# Completing a square for each off-diagonal term: 4 electrons in 3 orbitals of the anion C=C1O[CH-]O1 with its H6–C1–C2–O3 dihedral at 0°

The anion C₃H₃O₂⁻ (SMILES C=C1O[CH-]O1, with its heavy atoms numbered from the left), with its H6–C1–C2–O3 dihedral at 0°. Bond lengths in Å: C1–C2, C2–O3 1.34. We keep 4 electrons in 3 localized RHF/6-31G orbitals, and freeze the other 34. Filled in the mean field: 1 = σ(C2–O3), 2 = π(C1–C2). Empty: 3 = σ*(C2–O3).

H = Σ h_pq E_pq + ½ Σ (pq|rs) (E_pq E_rs − δ_qr E_ps), where E_pq = a†_p↑ a_q↑ + a†_p↓ a_q↓. It is defined by these rounded integrals, in units of 10 millihartree, with h_pq = h_qp and (pq|rs) = (qp|rs) = (rs|pq). Any others are zero.
h11 = −234, h22 = −131, h33 = −112, h13 = −3
(11|11) = 83, (11|22) = 33, (11|33) = 72, (22|22) = 46, (22|33) = 35, (33|33) = 69
(12|12) = 1, (13|13) = 18, (23|23) = 1
(11|13) = −8, (22|13) = 6, (33|13) = −3
(12|23) = 1

Proved bounds are rounded outwards, the gaps between them come from the printed numbers, and a number after “at most” is rounded up. Means, estimates and other approximate numbers below are rounded one at a time, so a list of them can miss its exact total in the last digit, and one that shows as zero may just be small. The bounds and gains that are used to compare choices come from unrounded coefficients, so a proof with rounded ones can differ from them. Choices that are combined are tuned again together, so their gains do not simply add.

The aim is to bound the lowest energy E with two up and two down electrons from below, by using the Cauchy–Schwarz inequality to trade every term that moves electrons for terms that only count them.

## A trial state

H is small enough to diagonalize numerically, so we use the ground state and its energy to choose a short trial state, allowing up to nine configurations and 30 determinants in all. For an upper bound, mix these configurations, where |220⟩ means a†_1↑ a†_1↓ a†_2↑ a†_2↓ acting on the vacuum, and so on:
φ1 = |220⟩
φ2 = |022⟩
The determinant |220⟩ has the energy −2·234 − 2·131 + 83 + 46 + 4·33 − 2·1 = −471. By the Slater–Condon rules, the lower triangle of ⟨φi|H + 471|φj⟩ is
φ1: 0
φ2: 18, 238
Take ψ = 50 φ1 − 4 φ2. Then ⟨ψ|H + 471|ψ⟩ = −3392 and ⟨ψ|ψ⟩ = 2516, so E ≤ −471 − 3392/2516 ≤ −472.34.

## The terms to pay for

Write a1 = a_1↑ and b1 = a_1↓, x1 = a1†a1 and y1 = b1†b1 for their occupations, x1′ = 1 − x1, and so on. Let D be the part of H that is diagonal in these occupations. The ground state can be taken even or odd under reversing all spins. Then a term and its mirror image have the same mean, so we add their coefficients, and we average over each determinant and its mirror image. Measured from −471, D has the values
|220⟩ 0, |2↑↓⟩ 69, |↑2↓⟩ 115, |↑↓2⟩ 179, |202⟩ 183, |022⟩ 238

The amplitude of a single hop can depend on the other occupations. Wherever the hop can act, we can rewrite it by using x + x′ = 1 and the fixed numbers of electrons: the x′ add up to 1 and the y′ add up to 1. We choose the form whose pieces will be cheapest, which usually means factors that are rarely 1 in ψ:
a3†a1: −6 − 16 y1 + 10 x2 + 12 y2 − 6 y3 becomes 10 y1′ − 18 y2′

The rest of H is then Σ t (X + X†), with these terms.

| term | X | t | 2t ⟨X⟩ in ψ |
| --- | --- | --- | --- |
| 1 | a1†b2†b1a2 | 1 | 0.00 |
| 2 | a1†b3†b2a2 | 2 | 0.00 |
| 3 | a1†b3†b1a3 | 18 | 0.00 |
| 4 | a2†b2†b1a1 | 1 | 0.00 |
| 5 | a2†b3†b2a1 | 2 | 0.00 |
| 6 | a2†b3†b2a3 | 1 | 0.00 |
| 7 | a3†b3†b1a1 | 18 | −2.86 |
| 8 | a3†b3†b2a2 | 1 | 0.00 |
| 9 | y1′a3†a1 | 10 | 0.00 |
| 10 | y2′a3†a1 | −18 | 0.00 |

## Choosing how to factor each term

If X = ±A†B, and α and β are positive with αβ ≥ t², then
α A†A + β B†B + t (X + X†) = (αA ± tB)†(αA ± tB)/α + (β − t²/α) B†B ≥ 0.
So the term can be traded for −α A†A − β B†B, which is diagonal. In a state where these two have the means p and q, the best ratio is α/β = q/p, and the trade costs 2|t| √(pq). We want the factoring with the smallest pq, among those with at most two fermion operators in each factor. To estimate p and q, use ψ, adding 0.001 to the probability of every determinant, without normalizing again, so that none is free.

Term 2, a1†b3†b2a2:
(b3a1)†(b2a2): ⟨x1y3⟩ ≈ 0.004 and ⟨x2y2⟩ ≈ 1.004, which costs about 0.25
−(b2†a1)†(b3†a2): ⟨x1y2′⟩ ≈ 0.002 and ⟨x2y3′⟩ ≈ 0.996, which costs about 0.18
(a2†a1)†(b3†b2): ⟨x1x2′⟩ ≈ 0.003 and ⟨y2y3′⟩ ≈ 0.997, which costs about 0.22
(b2†b3)†(a1†a2): ⟨y2′y3⟩ ≈ 0.003 and ⟨x1′x2⟩ ≈ 0.009, which costs about 0.02
−(a2†b3)†(a1†b2): ⟨x2′y3⟩ ≈ 0.002 and ⟨x1′y2⟩ ≈ 0.008, which costs about 0.02
(a2†b2†)†(a1†b3†): ⟨x2′y2′⟩ ≈ 0.001 and ⟨x1′y3′⟩ ≈ 0.001, which costs about 0.00
Take (a2†b2†)†(a1†b3†).

Term 3, a1†b3†b1a3:
(b3a1)†(b1a3): ⟨x1y3⟩ ≈ 0.004 and ⟨x3y1⟩ ≈ 0.004, which costs about 0.14
−(b1†a1)†(b3†a3): ⟨x1y1′⟩ ≈ 0.002 and ⟨x3y3′⟩ ≈ 0.002, which costs about 0.07
(a3†a1)†(b3†b1): ⟨x1x3′⟩ ≈ 0.9966 and ⟨y1y3′⟩ ≈ 0.9966, which costs about 35.88
(b1†b3)†(a1†a3): ⟨y1′y3⟩ ≈ 0.0094 and ⟨x1′x3⟩ ≈ 0.0094, which costs about 0.34
−(a3†b3)†(a1†b1): ⟨x3′y3⟩ ≈ 0.002 and ⟨x1′y1⟩ ≈ 0.002, which costs about 0.07
(a3†b1†)†(a1†b3†): ⟨x3′y1′⟩ ≈ 0.001 and ⟨x1′y3′⟩ ≈ 0.001, which costs about 0.04
Take (a3†b1†)†(a1†b3†).

Term 7, a3†b3†b1a1:
(b3a3)†(b1a1): ⟨x3y3⟩ ≈ 0.01036 and ⟨x1y1⟩ ≈ 0.99764, which costs about 3.66
−(b1†a3)†(b3†a1): ⟨x3y1′⟩ ≈ 0.00836 and ⟨x1y3′⟩ ≈ 0.99564, which costs about 3.28
(a1†a3)†(b3†b1): ⟨x1′x3⟩ ≈ 0.0094 and ⟨y1y3′⟩ ≈ 0.9966, which costs about 3.48
(b1†b3)†(a3†a1): ⟨y1′y3⟩ ≈ 0.0094 and ⟨x1x3′⟩ ≈ 0.9966, which costs about 3.48
−(a1†b3)†(a3†b1): ⟨x1′y3⟩ ≈ 0.00836 and ⟨x3′y1⟩ ≈ 0.99564, which costs about 3.28
(a1†b1†)†(a3†b3†): ⟨x1′y1′⟩ ≈ 0.00736 and ⟨x3′y3′⟩ ≈ 0.99464, which costs about 3.08
Take (a1†b1†)†(a3†b3†).

Term 9, y1′a3†a1:
(b1†a3)†(b1†a1): ⟨x3y1′⟩ ≈ 0.008 and ⟨x1y1′⟩ ≈ 0.002, which costs about 0.08
−(a1†b1†)†(a3†b1†): ⟨x1′y1′⟩ ≈ 0.007 and ⟨x3′y1′⟩ ≈ 0.001, which costs about 0.05
(y1′)†(a3†a1): ⟨y1′⟩ ≈ 0.00936 and ⟨x1x3′⟩ ≈ 0.99664, which costs about 1.93
(a1†a3)†(y1′): ⟨x1′x3⟩ ≈ 0.0094 and ⟨y1′⟩ ≈ 0.0094, which costs about 0.19
Take −(a1†b1†)†(a3†b1†).

Term 10, y2′a3†a1:
(b2†a3)†(b2†a1): ⟨x3y2′⟩ ≈ 0.002 and ⟨x1y2′⟩ ≈ 0.002, which costs about 0.07
−(a1†b2†)†(a3†b2†): ⟨x1′y2′⟩ ≈ 0.001 and ⟨x3′y2′⟩ ≈ 0.001, which costs about 0.04
(y2′)†(a3†a1): ⟨y2′⟩ ≈ 0.003 and ⟨x1x3′⟩ ≈ 0.997, which costs about 1.97
(a1†a3)†(y2′): ⟨x1′x3⟩ ≈ 0.009 and ⟨y2′⟩ ≈ 0.003, which costs about 0.19
Take −(a1†b2†)†(a3†b2†).

## Balancing the squares

Factor the other terms by the same rule. The bound will be the lowest value of what is left of D, so no determinant may be lowered too far. Each proof is tuned with a small margin for rounding and a slight preference for small α and β, which can lower its bound a little. With the ratios that suit ψ, |220⟩ would be left at about −1.6. Shifting the ratios numerically, to make the lowest value as high as possible, gives these.

| term | t | X | α A†A | β B†B | slack in ψ |
| --- | --- | --- | --- | --- | --- |
| 1 | 1 | (a2†b1†)†(a1†b2†) | x2′y1′ | x1′y2′ | 0.00 |
| 2 | 2 | (a2†b2†)†(a1†b3†) | 2 x2′y2′ | 2 x1′y3′ | 0.00 |
| 3 | 18 | (a3†b1†)†(a1†b3†) | 18 x3′y1′ | 18 x1′y3′ | 0.00 |
| 4 | 1 | (a1†b1†)†(a2†b2†) | 0.14 x1′y1′ | 7.5 x2′y2′ | 0.00 |
| 5 | 2 | (a1†b2†)†(a2†b3†) | 2 x1′y2′ | 2 x2′y3′ | 0.00 |
| 6 | 1 | (a3†b2†)†(a2†b3†) | x3′y2′ | x2′y3′ | 0.00 |
| 7 | 18 | (a1†b1†)†(a3†b3†) | 237 x1′y1′ | 1.37 x3′y3′ | 0.01 |
| 8 | 1 | (a2†b2†)†(a3†b3†) | 99 x2′y2′ | 0.02 x3′y3′ | 0.02 |
| 9 | 10 | −(a1†b1†)†(a3†b1†) | 1.33 x1′y1′ | 75.6 x3′y1′ | 0.01 |
| 10 | −18 | −(a1†b2†)†(a3†b2†) | 18 x1′y2′ | 18 x3′y2′ | 0.00 |

What is left of D is
|220⟩ −1.39, |2↑↓⟩ 58, |↑2↓⟩ 58.2, |↑↓2⟩ 168, |202⟩ 74.5, |022⟩ −0.47
Its lowest value gives E ≥ −471 − 1.39 = −472.39. That is at most 0.05 below the upper bound. The slacks in the table account for 0.04, and determinants that are left above the lowest for 0.01.

We also scan for better squares, and try three candidates, but none raises the bound by as much as 0.01 (computed, not proved).

## Result

So −472.39 ≤ E ≤ −472.34 is proved for this Hamiltonian. The window is 0.05 wide (about 0.50 millihartree), against the 1.34 by which the upper bound lies below the lowest determinant. Diagonalizing in floating point gives E ≈ −472.36, which isn't part of the proof.

# The same method for 4 electrons in 3 orbitals of the anion C=C1O[CH-]O1 with its H6–C1–C2–O3 dihedral at 55°

The anion C₃H₃O₂⁻ (SMILES C=C1O[CH-]O1, with its heavy atoms numbered from the left), turned about its C1–C2 bond so that the dihedral H6–C1–C2–O3 is 55° (from 1°). Bond lengths in Å: C1–C2, C2–O3 1.34. We keep 4 electrons in 3 localized RHF/6-31G orbitals, and freeze the other 34. Filled in the mean field: 1 = σ(C2–O3), 2 = π(C1–C2). Empty: 3 = σ*(C2–O3). Only the repulsion integrals that round to at least 20 millihartree in size are kept, and the mean field of the others is included in h.

H = Σ h_pq E_pq + ½ Σ (pq|rs) (E_pq E_rs − δ_qr E_ps), where E_pq = a†_p↑ a_q↑ + a†_p↓ a_q↓. It is defined by these rounded integrals, in units of 10 millihartree, with h_pq = h_qp and (pq|rs) = (qp|rs) = (rs|pq). Any others are zero.
h11 = −231, h22 = −123, h33 = −110, h12 = −5, h13 = −2, h23 = −6
(11|11) = 83, (11|22) = 31, (11|33) = 72, (22|22) = 47, (22|33) = 33, (33|33) = 68
(13|13) = 18
(11|13) = −8, (11|23) = 3, (22|13) = 5, (33|13) = −2, (33|23) = 2

The aim is to bound the lowest energy E with two up and two down electrons from below, by using the Cauchy–Schwarz inequality to trade every term that moves electrons for terms that only count them.

## A trial state

H is small enough to diagonalize numerically, so we use the ground state and its energy to choose a short trial state, allowing up to nine configurations and 30 determinants in all. For an upper bound, mix these configurations, where |220⟩ means a†_1↑ a†_1↓ a†_2↑ a†_2↓ acting on the vacuum, and so on:
φ1 = |220⟩
φ2 = |022⟩
The determinant |220⟩ has the energy −2·231 − 2·123 + 83 + 47 + 4·31 = −454. By the Slater–Condon rules, the lower triangle of ⟨φi|H + 454|φj⟩ is
φ1: 0
φ2: 18, 235
Take ψ = 50 φ1 − 4 φ2. Then ⟨ψ|H + 454|ψ⟩ = −3440 and ⟨ψ|ψ⟩ = 2516, so E ≤ −454 − 3440/2516 ≤ −455.36.

## The terms to pay for

The ground state can be taken even or odd under reversing all spins. Then a term and its mirror image have the same mean, so we add their coefficients, and we average over each determinant and its mirror image. Measured from −454, D has the values
|220⟩ 0, |2↑↓⟩ 63, |↑2↓⟩ 114, |↑↓2⟩ 171, |202⟩ 175, |022⟩ 235

The amplitude of a single hop can depend on the other occupations. Wherever the hop can act, we can rewrite it by using x + x′ = 1 and the fixed numbers of electrons: the x′ add up to 1 and the y′ add up to 1. We choose the form whose pieces will be cheapest, which usually means factors that are rarely 1 in ψ:
a2†a1: −10 becomes −10 y1′ − 10 y2′ − 10 y3′
a3†a1: −4 − 16 y1 + 10 x2 + 10 y2 − 4 y3 becomes 12 y1′ − 14 y2′
a3†a2: −12 + 6 x1 + 6 y1 + 4 y3 becomes −2 y1′ + 4 y2′

The rest of H is then Σ t (X + X†), with these terms.

| term | X | t | 2t ⟨X⟩ in ψ |
| --- | --- | --- | --- |
| 1 | a1†b3†b1a3 | 18 | 0.00 |
| 2 | a3†b3†b1a1 | 18 | −2.86 |
| 3 | y1′a2†a1 | −10 | 0.00 |
| 4 | y2′a2†a1 | −10 | 0.00 |
| 5 | y3′a2†a1 | −10 | 0.00 |
| 6 | y1′a3†a1 | 12 | 0.00 |
| 7 | y2′a3†a1 | −14 | 0.00 |
| 8 | y1′a3†a2 | −2 | 0.00 |
| 9 | y2′a3†a2 | 4 | 0.00 |

## Choosing how to factor each term

Term 1, a1†b3†b1a3:
(b3a1)†(b1a3): ⟨x1y3⟩ ≈ 0.004 and ⟨x3y1⟩ ≈ 0.004, which costs about 0.14
−(b1†a1)†(b3†a3): ⟨x1y1′⟩ ≈ 0.002 and ⟨x3y3′⟩ ≈ 0.002, which costs about 0.07
(a3†a1)†(b3†b1): ⟨x1x3′⟩ ≈ 0.9966 and ⟨y1y3′⟩ ≈ 0.9966, which costs about 35.88
(b1†b3)†(a1†a3): ⟨y1′y3⟩ ≈ 0.0094 and ⟨x1′x3⟩ ≈ 0.0094, which costs about 0.34
−(a3†b3)†(a1†b1): ⟨x3′y3⟩ ≈ 0.002 and ⟨x1′y1⟩ ≈ 0.002, which costs about 0.07
(a3†b1†)†(a1†b3†): ⟨x3′y1′⟩ ≈ 0.001 and ⟨x1′y3′⟩ ≈ 0.001, which costs about 0.04
Take (a3†b1†)†(a1†b3†).

Term 2, a3†b3†b1a1:
(b3a3)†(b1a1): ⟨x3y3⟩ ≈ 0.01036 and ⟨x1y1⟩ ≈ 0.99764, which costs about 3.66
−(b1†a3)†(b3†a1): ⟨x3y1′⟩ ≈ 0.00836 and ⟨x1y3′⟩ ≈ 0.99564, which costs about 3.28
(a1†a3)†(b3†b1): ⟨x1′x3⟩ ≈ 0.0094 and ⟨y1y3′⟩ ≈ 0.9966, which costs about 3.48
(b1†b3)†(a3†a1): ⟨y1′y3⟩ ≈ 0.0094 and ⟨x1x3′⟩ ≈ 0.9966, which costs about 3.48
−(a1†b3)†(a3†b1): ⟨x1′y3⟩ ≈ 0.00836 and ⟨x3′y1⟩ ≈ 0.99564, which costs about 3.28
(a1†b1†)†(a3†b3†): ⟨x1′y1′⟩ ≈ 0.00736 and ⟨x3′y3′⟩ ≈ 0.99464, which costs about 3.08
Take (a1†b1†)†(a3†b3†).

Term 6, y1′a3†a1:
(b1†a3)†(b1†a1): ⟨x3y1′⟩ ≈ 0.008 and ⟨x1y1′⟩ ≈ 0.002, which costs about 0.10
−(a1†b1†)†(a3†b1†): ⟨x1′y1′⟩ ≈ 0.0074 and ⟨x3′y1′⟩ ≈ 0.0010, which costs about 0.07
(y1′)†(a3†a1): ⟨y1′⟩ ≈ 0.0094 and ⟨x1x3′⟩ ≈ 0.9966, which costs about 2.32
(a1†a3)†(y1′): ⟨x1′x3⟩ ≈ 0.009 and ⟨y1′⟩ ≈ 0.009, which costs about 0.22
Take −(a1†b1†)†(a3†b1†).

Term 7, y2′a3†a1:
(b2†a3)†(b2†a1): ⟨x3y2′⟩ ≈ 0.002 and ⟨x1y2′⟩ ≈ 0.002, which costs about 0.06
−(a1†b2†)†(a3†b2†): ⟨x1′y2′⟩ ≈ 0.001 and ⟨x3′y2′⟩ ≈ 0.001, which costs about 0.03
(y2′)†(a3†a1): ⟨y2′⟩ ≈ 0.003 and ⟨x1x3′⟩ ≈ 0.997, which costs about 1.53
(a1†a3)†(y2′): ⟨x1′x3⟩ ≈ 0.009 and ⟨y2′⟩ ≈ 0.003, which costs about 0.15
Take −(a1†b2†)†(a3†b2†).

## Balancing the squares

Factor the other terms by the same rule. With the ratios that suit ψ, |220⟩ would be left at about −1.5. Shifting the ratios numerically, to make the lowest value as high as possible, gives these.

| term | t | X | α A†A | β B†B | slack in ψ |
| --- | --- | --- | --- | --- | --- |
| 1 | 18 | (a3†b1†)†(a1†b3†) | 18 x3′y1′ | 18 x1′y3′ | 0.00 |
| 2 | 18 | (a1†b1†)†(a3†b3†) | 232 x1′y1′ | 1.4 x3′y3′ | 0.00 |
| 3 | −10 | −(a1†b1†)†(a2†b1†) | 1.3 x1′y1′ | 77 x2′y1′ | 0.01 |
| 4 | −10 | −(a1†b2†)†(a2†b2†) | 10 x1′y2′ | 10 x2′y2′ | 0.00 |
| 5 | −10 | −(a1†b3†)†(a2†b3†) | 10 x1′y3′ | 10 x2′y3′ | 0.00 |
| 6 | 12 | −(a1†b1†)†(a3†b1†) | 1.56 x1′y1′ | 92.5 x3′y1′ | 0.01 |
| 7 | −14 | −(a1†b2†)†(a3†b2†) | 14 x1′y2′ | 14 x3′y2′ | 0.00 |
| 8 | −2 | −(a2†b1†)†(a3†b1†) | 2 x2′y1′ | 2 x3′y1′ | 0.00 |
| 9 | 4 | −(a2†b2†)†(a3†b2†) | 4 x2′y2′ | 4 x3′y2′ | 0.00 |

What is left of D is
|220⟩ −1.4, |2↑↓⟩ 49, |↑2↓⟩ 43.75, |↑↓2⟩ 119.5, |202⟩ 161, |022⟩ 0.14
Its lowest value gives E ≥ −454 − 1.4 = −455.4. That is at most 0.04 below the upper bound. The slacks in the table account for 0.02, and determinants that are left above the lowest for 0.01. Rounding accounts for the remaining 0.01.

We also scan for better squares, and try two candidates, but none raises the bound by as much as 0.01 (computed, not proved).

## Result

So −455.40 ≤ E ≤ −455.36 is proved for this Hamiltonian. The window is 0.04 wide (about 0.40 millihartree), against the 1.36 by which the upper bound lies below the lowest determinant. Diagonalizing in floating point gives E ≈ −455.38, which isn't part of the proof.

# The same method for one C–O σ bond and one lone pair of the anion C=C1O[CH-]O1 with its H6–C1–C2–O3 dihedral at 80°

The anion C₃H₃O₂⁻ (SMILES C=C1O[CH-]O1, with its heavy atoms numbered from the left), turned about its C1–C2 bond so that the dihedral H6–C1–C2–O3 is 80° (from 1°). Bond lengths in Å: C2–O3 1.34. We keep 4 electrons in 3 localized RHF/6-31G orbitals, and freeze the other 34. Filled in the mean field: 1 = σ(C2–O3), 2 = p(C1). Empty: 3 = σ*(C2–O3).

H = Σ h_pq E_pq + ½ Σ (pq|rs) (E_pq E_rs − δ_qr E_ps), where E_pq = a†_p↑ a_q↑ + a†_p↓ a_q↓. It is defined by these rounded integrals, in units of 10 millihartree, with h_pq = h_qp and (pq|rs) = (qp|rs) = (rs|pq). Any others are zero.
h11 = −229, h22 = −115, h33 = −104, h12 = −7, h23 = −7
(11|11) = 84, (11|22) = 28, (11|33) = 71, (22|22) = 49, (22|33) = 32, (33|33) = 67
(12|12) = 1, (13|13) = 18, (23|23) = 2
(11|12) = −1, (11|13) = −8, (11|23) = 7, (22|12) = 1, (22|13) = 4, (22|23) = −4, (33|13) = −2, (33|23) = 6
(12|13) = 2

The aim is to bound the lowest energy E with two up and two down electrons from below, by using the Cauchy–Schwarz inequality to trade every term that moves electrons for terms that only count them.

## A trial state

H is small enough to diagonalize numerically, so we use the ground state and its energy to choose a short trial state, allowing up to nine configurations and 30 determinants in all. For an upper bound, mix these configurations, where |2↑↓⟩ means a†_1↑ a†_1↓ a†_2↑ a†_3↓ acting on the vacuum, and so on:
φ1 = |220⟩
φ2 = |022⟩
φ3 = |2↑↓⟩ − |2↓↑⟩
The determinant |220⟩ has the energy −2·229 − 2·115 + 84 + 49 + 4·28 − 2·1 = −445. By the Slater–Condon rules, the lower triangle of ⟨φi|H + 445|φj⟩ is
φ1: 0
φ2: 18, 247
φ3: 2, −4, 130
Take ψ = 100 φ1 − 7 φ2 − 2 φ3. Then ⟨ψ|H + 445|ψ⟩ = −13489 and ⟨ψ|ψ⟩ = 10057, so E ≤ −445 − 13489/10057 ≤ −446.34.

## The terms to pay for

The ground state can be taken even or odd under reversing all spins. Then a term and its mirror image have the same mean, so we add their coefficients, and we average over each determinant and its mirror image. Measured from −445, D has the values
|220⟩ 0, |2↑↓⟩ 63, |↑2↓⟩ 119, |↑↓2⟩ 174, |202⟩ 178, |022⟩ 247

The amplitude of a single hop can depend on the other occupations. Wherever the hop can act, we can rewrite it by using x + x′ = 1 and the fixed numbers of electrons: the x′ add up to 1 and the y′ add up to 1. We choose the form whose pieces will be cheapest, which usually means factors that are rarely 1 in ψ:
a2†a1: −14 − 2 y1 + 2 y2 becomes −12 y1′ − 16 y2′ − 14 y3′
a3†a1: −16 y1 + 8 x2 + 8 y2 − 4 y3 becomes 12 y1′ − 12 y2′
a3†a2: −14 + 10 x1 + 14 y1 − 8 y2 + 12 y3 becomes 22 y2′ + 2 y3′

The rest of H is then Σ t (X + X†), with these terms.

| term | X | t | 2t ⟨X⟩ in ψ |
| --- | --- | --- | --- |
| 1 | a1†b2†b1a2 | 1 | 0.00 |
| 2 | a1†b3†b1a2 | 4 | 0.00 |
| 3 | a1†b3†b1a3 | 18 | 0.00 |
| 4 | a2†b2†b1a1 | 1 | 0.00 |
| 5 | a2†b3†b1a1 | 4 | −0.01 |
| 6 | a2†b3†b2a3 | 2 | 0.00 |
| 7 | a3†b3†b1a1 | 18 | −2.51 |
| 8 | a3†b3†b2a2 | 2 | 0.00 |
| 9 | y1′a2†a1 | −12 | 0.00 |
| 10 | y2′a2†a1 | −16 | 0.00 |
| 11 | y3′a2†a1 | −14 | 0.00 |
| 12 | y1′a3†a1 | 12 | 0.00 |
| 13 | y2′a3†a1 | −12 | 0.00 |
| 14 | y2′a3†a2 | 22 | 0.00 |
| 15 | y3′a3†a2 | 2 | −0.08 |

## Choosing how to factor each term

Term 3, a1†b3†b1a3:
(b3a1)†(b1a3): ⟨x1y3⟩ ≈ 0.0044 and ⟨x3y1⟩ ≈ 0.0044, which costs about 0.16
−(b1†a1)†(b3†a3): ⟨x1y1′⟩ ≈ 0.0020 and ⟨x3y3′⟩ ≈ 0.0024, which costs about 0.08
(a3†a1)†(b3†b1): ⟨x1x3′⟩ ≈ 0.9977 and ⟨y1y3′⟩ ≈ 0.9977, which costs about 35.92
(b1†b3)†(a1†a3): ⟨y1′y3⟩ ≈ 0.0079 and ⟨x1′x3⟩ ≈ 0.0079, which costs about 0.28
−(a3†b3)†(a1†b1): ⟨x3′y3⟩ ≈ 0.0024 and ⟨x1′y1⟩ ≈ 0.0020, which costs about 0.08
(a3†b1†)†(a1†b3†): ⟨x3′y1′⟩ ≈ 0.001 and ⟨x1′y3′⟩ ≈ 0.001, which costs about 0.04
Take (a3†b1†)†(a1†b3†).

Term 7, a3†b3†b1a1:
(b3a3)†(b1a1): ⟨x3y3⟩ ≈ 0.0089 and ⟨x1y1⟩ ≈ 0.9991, which costs about 3.39
−(b1†a3)†(b3†a1): ⟨x3y1′⟩ ≈ 0.00687 and ⟨x1y3′⟩ ≈ 0.99673, which costs about 2.98
(a1†a3)†(b3†b1): ⟨x1′x3⟩ ≈ 0.00787 and ⟨y1y3′⟩ ≈ 0.99773, which costs about 3.19
(b1†b3)†(a3†a1): ⟨y1′y3⟩ ≈ 0.00787 and ⟨x1x3′⟩ ≈ 0.99773, which costs about 3.19
−(a1†b3)†(a3†b1): ⟨x1′y3⟩ ≈ 0.00687 and ⟨x3′y1⟩ ≈ 0.99673, which costs about 2.98
(a1†b1†)†(a3†b3†): ⟨x1′y1′⟩ ≈ 0.00587 and ⟨x3′y3′⟩ ≈ 0.99533, which costs about 2.75
Take (a1†b1†)†(a3†b3†).

Term 11, y3′a2†a1:
(b3†a2)†(b3†a1): ⟨x2y3′⟩ ≈ 0.996 and ⟨x1y3′⟩ ≈ 0.997, which costs about 27.90
−(a1†b3†)†(a2†b3†): ⟨x1′y3′⟩ ≈ 0.001 and ⟨x2′y3′⟩ ≈ 0.001, which costs about 0.03
(y3′)†(a2†a1): ⟨y3′⟩ ≈ 0.9977 and ⟨x1x2′⟩ ≈ 0.0034, which costs about 1.63
(a1†a2)†(y3′): ⟨x1′x2⟩ ≈ 0.00787 and ⟨y3′⟩ ≈ 0.99773, which costs about 2.48
Take −(a1†b3†)†(a2†b3†).

Term 14, y2′a3†a2:
(b2†a3)†(b2†a2): ⟨x3y2′⟩ ≈ 0.0020 and ⟨x2y2′⟩ ≈ 0.0024, which costs about 0.10
−(a2†b2†)†(a3†b2†): ⟨x2′y2′⟩ ≈ 0.0010 and ⟨x3′y2′⟩ ≈ 0.0014, which costs about 0.05
(y2′)†(a3†a2): ⟨y2′⟩ ≈ 0.0034 and ⟨x2x3′⟩ ≈ 0.9977, which costs about 2.56
(a2†a3)†(y2′): ⟨x2′x3⟩ ≈ 0.0034 and ⟨y2′⟩ ≈ 0.0034, which costs about 0.15
Take −(a2†b2†)†(a3†b2†).

## Balancing the squares

Factor the other terms by the same rule. With the ratios that suit ψ, |220⟩ would be left at about −1.5. Shifting the ratios numerically, to make the lowest value as high as possible, gives these.

| term | t | X | α A†A | β B†B | slack in ψ |
| --- | --- | --- | --- | --- | --- |
| 1 | 1 | (a2†b1†)†(a1†b2†) | x2′y1′ | x1′y2′ | 0.00 |
| 2 | 4 | (a2†b1†)†(a1†b3†) | 4 x2′y1′ | 4 x1′y3′ | 0.00 |
| 3 | 18 | (a3†b1†)†(a1†b3†) | 18 x3′y1′ | 18 x1′y3′ | 0.00 |
| 4 | 1 | (a1†b1†)†(a2†b2†) | 0.21 x1′y1′ | 4.8 x2′y2′ | 0.00 |
| 5 | 4 | (a1†b1†)†(a2†b3†) | 1.26 x1′y1′ | 12.7 x2′y3′ | 0.00 |
| 6 | 2 | (a3†b2†)†(a2†b3†) | 2 x3′y2′ | 2 x2′y3′ | 0.00 |
| 7 | 18 | (a1†b1†)†(a3†b3†) | 242 x1′y1′ | 1.34 x3′y3′ | 0.01 |
| 8 | 2 | (a2†b2†)†(a3†b3†) | 130 x2′y2′ | 0.04 x3′y3′ | 0.04 |
| 9 | −12 | −(a1†b1†)†(a2†b1†) | 1.63 x1′y1′ | 88.6 x2′y1′ | 0.01 |
| 10 | −16 | −(a1†b2†)†(a2†b2†) | 24.4 x1′y2′ | 10.5 x2′y2′ | 0.00 |
| 11 | −14 | −(a1†b3†)†(a2†b3†) | 32.4 x1′y3′ | 6.05 x2′y3′ | 0.00 |
| 12 | 12 | −(a1†b1†)†(a3†b1†) | 1.63 x1′y1′ | 88.6 x3′y1′ | 0.01 |
| 13 | −12 | −(a1†b2†)†(a3†b2†) | 27.8 x1′y2′ | 5.18 x3′y2′ | 0.00 |
| 14 | 22 | −(a2†b2†)†(a3†b2†) | 33.3 x2′y2′ | 14.54 x3′y2′ | 0.01 |
| 15 | 2 | −(a2†b3†)†(a3†b3†) | 85 x2′y3′ | 0.05 x3′y3′ | 0.00 |

What is left of D is
|220⟩ −1.43, |2↑↓⟩ −0.735, |↑2↓⟩ 38.5, |↑↓2⟩ 100.6, |202⟩ −0.6, |022⟩ 0.27
Its lowest value gives E ≥ −445 − 1.43 = −446.43. That is at most 0.09 below the upper bound. The slacks in the table account for 0.08, and determinants that are left above the lowest for 0.01.

We also scan for better squares, and try five candidates, but none raises the bound by as much as 0.01 (computed, not proved).

## Result

So −446.43 ≤ E ≤ −446.34 is proved for this Hamiltonian. The window is 0.09 wide (about 0.90 millihartree), against the 1.34 by which the upper bound lies below the lowest determinant. Diagonalizing in floating point gives E ≈ −446.36, which isn't part of the proof.